10 repelling beads joined by 12 springs

Classical beads a to j move in a plane. Each of the springs ab, bc, bd, cd, cj, de, ef, fg, fh, gh, gj, hi has the energy r²/2, and each of the 45 pairs of beads adds 1/r, r being their distance. Springs can cross. Enclose the lowest energy E₀.

Bounds are rounded outwards (lower ones down, upper ones up), the best c down, and energies in other dimensions up. Gaps come from the printed bounds.

For any w > 0, 1/r ≥ m(w) − wr²/2 with m = (3/2)w^(1/3), and equality at w = 1/r³. Giving each pair a weight w leaves Σ m(w) plus a quadratic form in the positions, with the matrix Ω = L − L(w), where L is the springs' graph Laplacian and L(w) that of the weights. So Ω ⪰ 0 proves E₀ ≥ Σ m(w).

Equal weights. The degrees are 1, 3, 3, 3, 2, 3, 3, 3, 1, 2, and det(λ − L) = λ(λ − 4)(λ² − 6λ + 6)(λ³ − 6λ² + 8λ − 2)(λ³ − 8λ² + 18λ − 10). Its lowest nonzero root, 0.32487, must cover the eigenvalue 10w of L(w), so w = 0.03248 (rounded down) and E₀ ≥ 21.53.

Paths. There are 12, 14, 11, 5, 2, 1 pairs at graph distances D = 1, 2, 3, 4, 5, 6. Try w = c/D³. By Cauchy–Schwarz a pair's r² is at most D times the sum of r² along a shortest path, so it loads each spring there by c/D², shared equally among such paths. The loads, divided by c, are
cj de ef gj: 1 + 3/4 + (9/2)/9 + (5/2)/16 + 1/25 + (1/2)/36 = 2.4601
ab hi: 1 + 2/4 + 2/9 + 2/16 + 1/25 + 1/36 = 1.915
bc bd fh gh: 1 + 2/4 + 2/9 + (3/2)/16 + 1/25 + (1/2)/36 = 1.8699
cd fg: 1 + 2/4 + (3/2)/9 = 1.6667
Loads up to 1 keep Ω ⪰ 0, so c ≈ 0.4065. The unrounded c gives m ≈ 1.1111, 0.5556, 0.3704, 0.2778, 0.2222, 0.1852 and E₀ ≥ 27.20. Testing Ω directly allows c = 0.4812, for 28.77.

Free weights. E is convex in the Gram matrix of the beads, so its minimum in 9 dimensions is easy to find, and its unrounded distances give the best w, here rounded down.
pairs | D | r | w | m
ab hi | 1 | 1.240 | 0.524 | 1.2093
bc bd fh gh | 1 | 1.241 | 0.522 | 1.2078
cd fg | 1 | 1.135 | 0.683 | 1.3210
cj de ef gj | 1 | 1.424 | 0.346 | 1.0531
ac ad fi gi | 2 | 2.412 | 0.0712 | 0.6217
be bj eh hj | 2 | 2.663 | 0.0529 | 0.5631
ce dj eg fj | 2 | 2.131 | 0.103 | 0.7031
cg df | 2 | 2.634 | 0.0547 | 0.5694
ae aj ei ij | 3 | 3.825 | 0.0178 | 0.3916
bf bg ch dh | 3 | 3.781 | 0.0185 | 0.3967
cf dg | 3 | 2.868 | 0.0423 | 0.5226
ej | 3 | 2.217 | 0.0918 | 0.6767
af ag ci di | 4 | 5.010 | 0.00795 | 0.2994
bh | 4 | 4.842 | 0.0088 | 0.3097
ah bi | 5 | 6.082 | 0.00444 | 0.2465
ai | 6 | 7.322 | 0.00254 | 0.2047
Ω has the diagonal 0.275, 1.276, 1.151, 1.151, 0.869, 1.151, 1.151, 1.276, 0.275, 0.869, and exact elimination finds only the positive pivots 0.275, 0.452, 0.855, 0.414, 0.275, 0.09, 0.883, 0.06, 0.001. So E₀ ≥ 29.874. Weights of 14 digits (<0.01 s) give 29.887754, and with the best of 150 descents in 2D,
29.887754 ≤ E₀ ≤ 29.887755.

Relative to the upper bound, the gap is 28% with equal weights, 9.0% with paths, 3.7% with the best c and under 0.0001% with free weights. The relaxed optimum spans 2 dimensions (numerically), with Σx² = 45.5, 3.75 along its principal axes. In 1D the best found is 34.849.